Delsarte–Yudin and Cohn–Woo three-point bounds for 13 axes on ℝP⁴ with the long-range repulsion −r

N = 13 undirected axes in ℝ⁵ act as classical particles. Two at an angle θ have the distance r = sin θ. The energy E sums −r over all 78 pairs, and E₀ is its minimum.

Bounds are rounded outwards (lower ones down, upper ones up). The percentages that pairs and triples leave or close come from the printed bounds, and shares of the slack are rounded so that they add up.

With t = cos²θ, a pair has f(t) = −(1 − t)^(1/2). The zonal polynomials of ℝP⁴ are P₁ = (5t − 1)/4, P₂ = (21t² − 14t + 1)/8, P₃ = (429t³ − 495t² + 135t − 5)/64, P₄ = (2431t⁴ − 4004t³ + 2002t² − 308t + 7)/128, … By the addition theorem, each structure factor S_k = 1 + (2/13) Σ_pairs P_k(t) is a sum of squares. For h = Σ c_k P_k,
E = 84.5 c₀ − 6.5 h(1) + Σ_pairs (f − h) + 6.5 Σ_(k≥1) c_k S_k,
so E₀ ≥ 84.5 c₀ − 6.5 h(1) if h ≤ f and c₁, c₂, … ≥ 0.

Where should h touch f? The uniform moments are ⟨t^j⟩ = 1/5, 3/35, … If S₁ to S_m vanished, a particle's 12 partners would have Σ t^j = 13⟨t^j⟩ − 1 = 8/5, 4/35, … up to j = m. Rule m, the Gauss or Radau quadrature for these sums, puts w partners at each root t of a polynomial. As f's derivatives are nonnegative, its Hermite interpolant there is an h ≤ f. Each has c_k ≥ 0, and proves E₀ ≥ 6.5 Σ w f. The last column is the rule's own 1 + Σ w P_(m+1)(t), which no real configuration can make negative. All entries are calculated from the unrounded t and w.
m | polynomial | t (w) | f(t) | lower bound | S_(m+1)
1 | 15t − 2 | 2/15 (12) | −0.9309 | −72.6141 | 0.26
At m = 2 the rule needs w = −10 at t = 0. Rule 1 has S₃ = 2.0, S₄ = 0.33, S₅ = 1.2, S₆ = 1.1, S₇ = 0.69, and nothing negative up to k = 12, so by duality those degrees add nothing.

The tangent at t = 0.15 is, to 6 decimals,
h = −0.921954 + 0.542326(t − 0.15)
= −1.003303 + 0.542326t
= −0.894838 + 0.433861 P₁.
Here f − h = (t − 0.15)² f⁽²⁾(ξ)/2 ≥ 0, h(1) = −0.460977 and E₀ ≥ −72.618.

Rule 1 needs equiangular axes with Σ_z (x·z)(z·y) = (13/5) x·y. Among the 11 triangles on a pair, positive minus negative products of cosines would number (3/5)/√t = 1.6432, so 6.3216 would be positive, which isn't an integer. About one particle, each of its partners would see others at azimuthal cosines 0.267 (×6.322), −0.575 (×4.678), so (from the unrounded values) their structure factors on S³ would start 0, 0, 0.46, 0.14, 2.58, 1.63, −0.38, first negative at k = 7.

For three distinct particles x, y, z let u = x·y, v = x·z, p = y·z − uv and q = (1 − u²)(1 − v²). The zonal polynomials of the azimuths about x become Q₀ = 1, Q₁ = p, Q₂ = (4p² − q)/3, Q₃ = 2p³ − pq, Q₄ = (16p⁴ − 12p²q + q²)/5, Q₅ = (16p⁵ − 16p³q + 3pq²)/3, … Averaged over triples, for i, j of the parity of k, M_k[i, j] = 11⟨u^i v^j Q_k⟩ + ⟨u^(i+j) (1 − u²)^k⟩ is positive semidefinite, by the same addition theorem, and the Gram determinant requires q ≥ p². A semidefinite program adds this up to total degree D, and interval arithmetic verifies its bound.
D | moments | nearest shells t (w) with w > 0.06, uncertified | lower bound | seconds
8 | 14 | 0.13 (12) | no gain | 0.1
12 | 33 | 0.13 (12) | no gain | 0.3
16 | 63 | 0.003 (0.8), 0.14 (11.2) | −72.5993 | 0.5
20 | 107 | 0.01 (0.9), 0.14 (11.1) | −72.5992 | 2.6

The best of 1000 numerical descents has, numerically, 2 kinds of site (12 + 1). Its pairs lie at t = 0.023 (×6), 0.086 (×12), 0.121 (×12), 0.129 (×24), 0.141 (×12), 0.250 (×12), where f = −0.9884, −0.9560, −0.9376, −0.9335, −0.9267, −0.8660 (at the unrounded t). Its verified energy gives −72.5992 ≤ E₀ ≤ −72.5675. Random positions average −68.919, so the correlation energy (the amount that the upper bound saves) is 3.649. Pairs alone leave 1.3% of the correlation energy. Triples close 0% of that at D = 8, 0% at D = 12, 31.8% at D = 16 and 32.0% at D = 20, leaving 0.87%.

At D = 16 the gain over pairs (uncertified) falls to 54% without M₁ and 81% without M₂. It stays above 95% without any one of q ≥ p², M₀, M₃, M₄ and M₅. These tests don't cover the other constraints. At D = 20, S₁ to S₃ are 0, 0.30, 1.9 in the relaxed optimum (where 0 means under 10⁻⁴) and 0.0015, 0.37, 1.8 in the trial. On the trial, the certificate's slack comes from penalized triangles (34%), M₃ (20%), M₁ (18%), M₇ (16%), M₂ (10%) and smaller terms (2%). No pair's slack can exceed the gap, so interval bounds on it show that a ground state has every r ≥ 0.12.